A two-electron InSb quantum dot in a magnetic field

Two electrons move in a continuous plane with ħω₀ = 5 meV of parabolic confinement and a perpendicular field of 0.5 T. InSb is modelled by one band with m* = 0.014, dielectric constant 16.8 and |g*| = 51, taking 1 hartree = 27211.4 meV and μ_B = 0.057884 meV/T as exact. Is the ground state a singlet or a triplet?

Bounds on ε, on energies and on the fields at which levels change order are rounded outwards (lower ones down, upper ones up). Percentages come from the printed bounds.

In meV, ½ħω_c = 0.057884 × 0.5/0.014 = 2.067286, ħω = √(5² + 2.067286²) = 5.410515, and the effective hartree is 27211.4 × 0.014/16.8² = 1.349772. So the relative motion is p² + r²/4 + λ/r with λ = √(1.349772/5.410515) = 0.4994717. If λ/r raises its lowest level of angular momentum m by ε, the energy is 5.410515(2 + m + ε) − 2.067286m, less 51 × 0.057884 × 0.5 = 1.47604 for the triplets of odd m. Only m ≥ 0 can win.

In the free state, Bazley gives ε ≥ min(λ/⟨r⟩, 2), and first order ε ≤ λ⟨r⟩/(2m + 1). The tangent 1/r ≥ 3/2a − r²/2a³ leaves an oscillator.
m | ⟨r⟩ | Bazley | a | tangent | first order
0 | √(π/2) | 0.398 | 1.5 | 0.4995 + 1(√0.7040 − 1), so 0.338 | 0.626
1 | (3/2)√(π/2) | 0.265 | 2.1 | 0.3568 + 2(√0.8921 − 1), so 0.245 | 0.313
2 | (15/8)√(π/2) | 0.212 | 2.5 | 0.2997 + 3(√0.9361 − 1), so 0.202 | 0.235

Now let f be that state times n powers of r. Rayleigh–Ritz gives upper bounds, and the inner projection λ/r ≥ λ|g⟩⟨g|r|g⟩⁻¹⟨g|, on the functions g = (free Hamiltonian − energy)f, gives lower ones.
m | at λ = 0 | simple bounds | n = 8
0 | 10.821 | [12.974, 14.209] | [13.81105, 13.81106]
1 | 12.688 | [14.122, 14.382] | [14.33928, 14.33929]
2 | 17.507 | [18.654, 18.779] | [18.76285, 18.76286]
The tangent at a = 2.9 puts m = 3 above 20.324 even with the Zeeman term, and rises by about 3.2 for each further m. So the ground state is the m = 0 singlet, with the m = 1 triplet 0.52822 to 0.52824 meV higher. Of the listed m, the simple bounds would leave m = 0 and 1 open.

The first five m have these energies at other fields, where a higher m may lie lower.
B (T) | ħω | λ | m = 0 | m = 1 | m = 2 | m = 3 | m = 4
0 | √(25 + 0²) = 5.000 | 0.5196 | [12.861, 12.862] | [16.585, 16.586] | [21.206, 21.207] | [26.010, 26.011] | [30.885, 30.886]
0.125 | √(25 + 0.5168²) = 5.027 | 0.5182 | [12.923, 12.924] | [15.784, 15.785] | [20.282, 20.283] | [24.226, 24.227] | [28.980, 28.981]
0.25 | √(25 + 1.0336²) = 5.1057 | 0.5142 | [13.106, 13.107] | [15.148, 15.149] | [19.574, 19.575] | [22.710, 22.711] | [27.395, 27.396]
0.75 | √(25 + 3.101²) = 5.884 | 0.4790 | [14.899, 14.900] | [14.059, 14.060] | [18.641, 18.642] | [18.997, 18.998] | [23.858, 23.859]
1 | √(25 + 4.135²) = 6.488 | 0.4561 | [16.282, 16.283] | [14.189, 14.190] | [19.059, 19.060] | [18.236, 18.237] | [23.399, 23.400]
1.5 | √(25 + 6.202²) = 7.966 | 0.4116 | [19.634, 19.635] | [15.281, 15.282] | [20.988, 20.989] | [18.075, 18.076] | [24.110, 24.111]

These selected pairs of levels provably change order:
m | n | between (T) | width/upper end | time
0 and 1 | 2 | 0.5913 and 0.6009 | 1.6% | 0.26 s
0 and 1 | 3 | 0.59354 and 0.59422 | 0.11% | 0.23 s
0 and 1 | 4 | 0.59366 and 0.59373 | 0.012% | 0.23 s
0 and 1 | 6 | 0.59367 and 0.59368 | 0.0017% | 0.23 s